Boundary terms in a cluster bound for the two-orbital Hubbard model on the diamond lattice at n = 2

Spin-½ electrons move on an infinite three-dimensional lattice with sites A and B in each cell. Each site i also has a second orbital, labelled i′. Each cell's bonds, with the far end's cell offset in brackets, are A–B, B–A(1,0,0), B–A(0,1,0), B–A(0,0,1). Each site has four bonds.

  H = Σ_bonds [−t T_ij − t′ T_i′j′] + Σ_sites [(U/2) q_i² + (U₂/2) q_i′² + U′ q_i q_i′],

with T_ij = Σ_σ (c†_iσ c_jσ + h.c.) and q_i = n_i − 1. Here t = 1, t′ = 1, U = 8, U₂ = 8 and U′ = 8. There are n = 2 electrons per site, or 4 per cell, and e is the ground-state energy per site.

Take the cluster A000 B000 A001, with sites numbered 1 to 3 in that order. Sites are named by position, so B100 is site B of cell (1,0,0). Which equalities between the means of equivalent operators raise its lower bound on e most, starting from equal weights?

Bounds are rounded outwards (lower ones down, upper ones up). Gaps and percentages come from the printed numbers.

Averaging a ground state over the lattice's symmetries keeps its energy and gives equivalent terms equal means. All sites are equivalent. So if a cluster operator h has the same total coefficient, for each type of term, as one cell of H, then 2e = ⟨h⟩, which is at least the lowest level λ of h over all sectors of particle number and Sᶻ. Particle–hole symmetry makes a chemical potential unnecessary. A cluster's means refer to the lowest state of h, or to a mixture if there are several. The cluster has the bonds 12 23. Equal weights give
  h = −2(T_12 + T_1′2′ + T_23 + T_2′3′) + (8/3)(q_1² + q_1′² + q_2² + q_2′² + q_3² + q_3′²) + (16/3)(q_1 q_1′ + q_2 q_2′ + q_3 q_3′),
and e ≥ −3.4995. The largest sector has 400 states. Some of the means that should agree are (uncertified)
  q_1² 0.446, q_2² 0.419;
  q_1′² 0.446, q_2′² 0.419;
  q_1 q_1′ −0.291, q_2 q_2′ −0.181.

Upper bounds come from trial states. Uncorrelated sites, filled at random so as to minimize just the on-site terms, have energy 0. A Hartree–Fock state (local spins up to 0.44 per orbital, hardly any net spin) gives e ≤ −0.9557. Separate rods holding 5/8 of the bonds, in matrix-product states of bond dimension 50, give e ≤ −0.7530. A gap is the distance from a lower bound to −0.9557, relative to the energy 0.9557 gained over the uncorrelated sites.

If operators F and G are equivalent in the lattice, a multiple of F − G may be added to h, and the best one forces ⟨F⟩ = ⟨G⟩. Below, operators are averaged over the permutations generated by (1 3). We write S_i for the spin at i. For the five types of operator whose means disagree most, among simple ones on up to three orbitals, imposing just the most violated relation gives
  q_2 q_2′ − q_1 q_1′, with mean 0.110: e ≥ −3.4995;
  q_1² q_1′² − q_2² q_2′², with mean 0.082: e ≥ −3.4995;
  S_2·S_2′ − S_1·S_1′, with mean 0.041: e ≥ −3.4995;
  q_1² − q_2², with mean 0.027: e ≥ −3.4995;
  q_1′² − q_2′², with mean 0.027: e ≥ −3.4995.
Each step below makes such trials and keeps the best, reoptimizing all coefficients. An arrow is a translation, and ~ another symmetry.
step | F | G | their sites | ⟨F⟩, ⟨G⟩ before | both after | lower bound | its rise as a share of the starting gap
1 | q_2 q_2′ | q_1 q_1′ | B000 ~ A000 | −0.181, −0.291 | −0.169 | −3.4995 | 0%
2 | q_2′² | q_1′² | B000 ~ A000 | 0.406, 0.324 | 0.372 | −3.4251 | 2.9%
3 | q_2² | q_1² | B000 ~ A000 | 0.433, 0.339 | 0.398 | −3.3367 | 3.5%
4 | S_2·S_2′ | S_1·S_1′ | B000 ~ A000 | −0.003, −0.054 | 0.000 | −3.3367 | 0%
5 | q_2² S_1′·S_2′ | q_1² S_1′·S_2′ | B000 A000 ~ A000 B000 | −0.071, −0.076 | −0.072 | −3.3346 | 0.1%

Steps 4 and 5 bring in operators that h did not contain. Rounded to three decimals, which removes step 4, the final certificate adds to h
  7.389(q_2 q_2′ − q_1 q_1′) + 3.601(q_2′² − q_1′²) + 4.05(q_2² − q_1²) + 1.826(q_2² S_1′·S_2′ − q_1² S_1′·S_2′).
With 0, 1, 2, … electrons the lowest levels are about 32.00, 12.11, 3.65, −1.20, −4.95, −6.22, −6.669, −6.22, −4.95, −1.20, 3.65, 12.11, 32.00. The proved minimum gives e ≥ −6.6691/2 ≥ −3.3346.

Optimizing the weights of H's terms imposes 3 relations and gives −3.3367. Whole families (on any orbitals, primed or not), with P_ij = c†_i↑ c†_i↓ c_j↓ c_j↑ + h.c., X_ij = Σ_σ (c†_iσ c_jσ + h.c.)(n_i,−σ − ½), Y_ij = Σ_σ (c†_iσ c_jσ + h.c.)(n_i,−σ − n_j,−σ)², S_ij = ½ c†_i σ c_j + h.c. (σ being the Pauli matrices) and R_kij = c†_k↑ c†_k↓ (c_i↓ c_j↑ + c_j↓ c_i↑) + h.c., add to that:
family | more relations | lower bound | share of that gap closed
+ q_k² S_i·S_j | 6 | −3.3336 | 0.1%
+ the families on up to two orbitals together | 11 | −3.3361 | 0.03%
+ the families on up to three orbitals together | 27 | −3.3240 | 0.5%
The single family's largest mismatch at the optimized weights is q_1² S_2·S_2′ −0.00003 against q_2² S_1·S_1′ −0.021.
The families q_k² T_ij, q_i² q_j², T_ij, q_i q_j, S_i·S_j, P_ij, X_ij, Y_ij, q_k T_ij, S_k·S_ij and R_kij, with 21 relations in all, gain next to nothing alone and have no row. The last row took 0.4 s from a warm start, and the five chosen relations reach 94% of its gain over their starting point.

The gap 2.3683 of the best bound splits among the terms of H by the difference of their uncertified means:
term | coefficient per site | mean in the bound | in the best trial state | part of the gap
q_i² | 4 | 0.401 | 0.110 | −1.164
q_i′² | 4 | 0.401 | 0.110 | −1.164
q_i q_i′ | 8 | −0.205 | 0.000 | 1.640
T_ij | −2 | 1.223 | 0.459 | 1.528
T_i′j′ | −2 | 1.223 | 0.459 | 1.528

Result: −3.3240 ≤ e ≤ −0.9557, a gap of 248%. The lower bound comes from adding the families on up to three orbitals together, by a separate certificate that is not shown.